⁶²Ga in the f7/2–p3/2–p1/2–f5/2 shell model with pairing and quadrupole forces

⁶²Ga is modelled as eleven protons and eleven neutrons outside an inert ⁴⁰Ca core, in the finite basis of the orbits 0f7/2, 1p3/2, 1p1/2 and 0f5/2 at ε = 0, 2.1, 4 and 6.5 MeV. They interact only through isovector pairing of time-reversed states, with G = 0.3 MeV (so that a J = 0 pair in one orbit gains (j + ½)G), and the force −0.12 MeV·(r₁r₂/b²)² P₂(cos θ₁₂) between distinct nucleons, for oscillator orbitals of length b. Bound the ground-state energy E, the lowest of 1.9×10⁹ levels.

After allowing for any numerical error, bounds are rounded outwards (lower ones down, upper ones up). Gaps come from the printed numbers, and each set of other percentages is rounded to sum to 100%, counting any unlisted rest.

Some diagonal elements of the interaction V, in MeV:
p3/2–p3/2, J = 0…3: −1.09, −0.10, 0.29, −0.10
p3/2–p1/2, J = 1, 2: −0.49, −0.10 (T = 0) and 0.49, 0.10 (T = 1)
p1/2–p1/2, J = 0, 1: −0.30, 0
Between J = 0 pairs in f7/2, p3/2, p1/2, f5/2, V ≈ [−1.78, −1.46, −0.60, −1.12; −1.46, −1.09, −1.11, −0.85; −0.60, −1.11, −0.30, −1.10; −1.12, −0.85, −1.10, −1.46].

Average over all determinants of protons (f7/2)⁸ (p3/2)³, neutrons (f7/2)⁸ (p3/2)³. Pair counts times means of the unrounded V, isospin 0 then 1, are 36·(−0.0643) + 84·0.0398 for f7/2–f7/2, 24·(−0.1080) + 72·0.1080 for f7/2–p3/2 and 5.625·(−0.0972) + 9.375·0.0620 for p3/2–p3/2. With Σε = 12.6, this centroid gives E ≤ 18.85.

H is the sum over 231 pairs of V + (ε₁ + ε₂)/21, whose lowest eigenvalues, with their (J, T), are at least −4.144 (0, 1), −1.246 (1, 0), −1.117 (3, 0), −1.061 (2, 1), −1.002 (2, 0), −0.923 (1, 0) and −0.784 (5, 0). So E ≥ 231·(−4.144) ≥ −957.27. By Yang's bound one pair state holds at most 22·20/(2·40) = 11/2 pairs, so filling the multiplets gives E ≥ (33/2)·(−4.144) + (33/2)·(−1.246) + (77/2)·(−1.117) + (165/2)·(−1.061) + (55/2)·(−1.002) + (33/2)·(−0.923) + 33·(−0.784) ≥ −288.13.

Minimizing ⟨H⟩ over two-body density matrices that obey necessary conditions gives a lower bound. Coupled to good angular momentum, the matrix has 195 entries. D, Q and G require ⟨O†O⟩ ≥ 0 for O = aa, a†a† and a†a, and T1 and T2 require ⟨O†O + OO†⟩ ≥ 0 for a†a†a† and a†a†a, in blocks labelled by the rank and isospin of O. Where a row's optimum clearly violates a block not yet imposed, one is named.
conditions | blocks, largest size | E ≥ | gap | violated eigenvalue | time
D | 14, 8 | −957.18 | 32874% | G(1, 0): −15 | 50 ms
DQ | 28, 8 | −610.68 | 21168% | G(1, 0): −8.0 | 0.1 s
DG | 30, 13 | −18.41 | 1159% | Q(2, 1): −0.10 | 0.2 s
DQG | 44, 13 | −15.86 | 1073% | T2(5/2, 1/2): −0.32 | 0.2 s
+T1 | 63, 61 | −4.75 | 697% | T2(3/2, 1/2): −0.16 | 2 s
+T2 | 84, 183 | 4.38 | 389% | – | 31 s
From above, Hartree–Fock (1 s) gives 15.89. So 4.38 ≤ E ≤ 15.89 MeV, with the lower bound from the +T2 row, whose own certificate isn't printed. Gaps to that upper bound are shares of 2.96 MeV, the trial state's gain below the centroid, and include that state's own error.

In the trial state, the DQG certificate's squares make up its gap of 31.75 MeV (G 71%, Q 29%, D under 1%). Of its 16 G blocks, these matter most. Listed, from unrounded values, are the lowest eigenvalue at the DQ optimum, the MeV lost if the block is dropped, its squares' value in the trial state, and the main transitions in its leading square.
block | eigenvalue | loss | value | transitions
(1, 0) | −8.00 | 9.6 | 2.41 | 44% f7/2→f7/2, 42% f5/2→f5/2, 7% f5/2→f7/2
(0, 1) | 2.50 | 6.9 | 0.50 | 31% p3/2→p3/2, 28% f7/2→f7/2, 27% f5/2→f5/2
(3, 0) | −8.00 | 6.6 | 4.42 | 18% p3/2→p3/2, 12% f7/2→f7/2, 11% f5/2→p1/2
(4, 0) | −8.00 | 6.0 | 1.10 | 40% f5/2→p3/2, 27% p1/2→f7/2, 14% p3/2→f7/2
(2, 1) | −2.33 | 6.0 | 1.55 | 24% p3/2→f7/2, 19% f5/2→f7/2, 16% f5/2→p1/2
(1, 1) | −2.33 | 3.5 | 1.72 | 40% f5/2→f7/2, 18% f5/2→f5/2, 12% p3/2→p3/2
(2, 0) | −8.00 | 2.9 | 3.39 | 36% f5/2→f7/2, 10% p1/2→p3/2, 8% p3/2→f5/2
(4, 1) | −2.33 | 1.2 | 0.28 | 37% f5/2→p3/2, 26% p1/2→f7/2, 19% f5/2→f7/2

The orbits' occupations (uncertified), and the number of pairs in the fullest J = 0 isotriplet, with I the total spin:
optimum | f7/2 | p3/2 | p1/2 | f5/2 | pairs | ⟨I²⟩
DQ | 10.00 | 4.00 | 2.00 | 6.00 | 153.25 | −2616.0
DQG | 9.77 | 4.11 | 2.38 | 5.75 | 6.26 | 0.0
+T1 | 11.61 | 4.72 | 2.12 | 3.55 | 5.86 | 0.1
+T2 | 13.16 | 4.27 | 2.10 | 2.46 | 4.20 | 4.2
Hartree–Fock | 14.39 | 4.45 | 1.94 | 1.22 | 2.49 | 27.2

With ⟨H⟩ ≤ 15.89 added, the last rung proves that the lowest state has, on average, 8.54 to 16.00 nucleons in f7/2, 0.48 to 7.83 in p3/2, 0.00 to 4.00 in p1/2 and 0.00 to 7.11 in f5/2.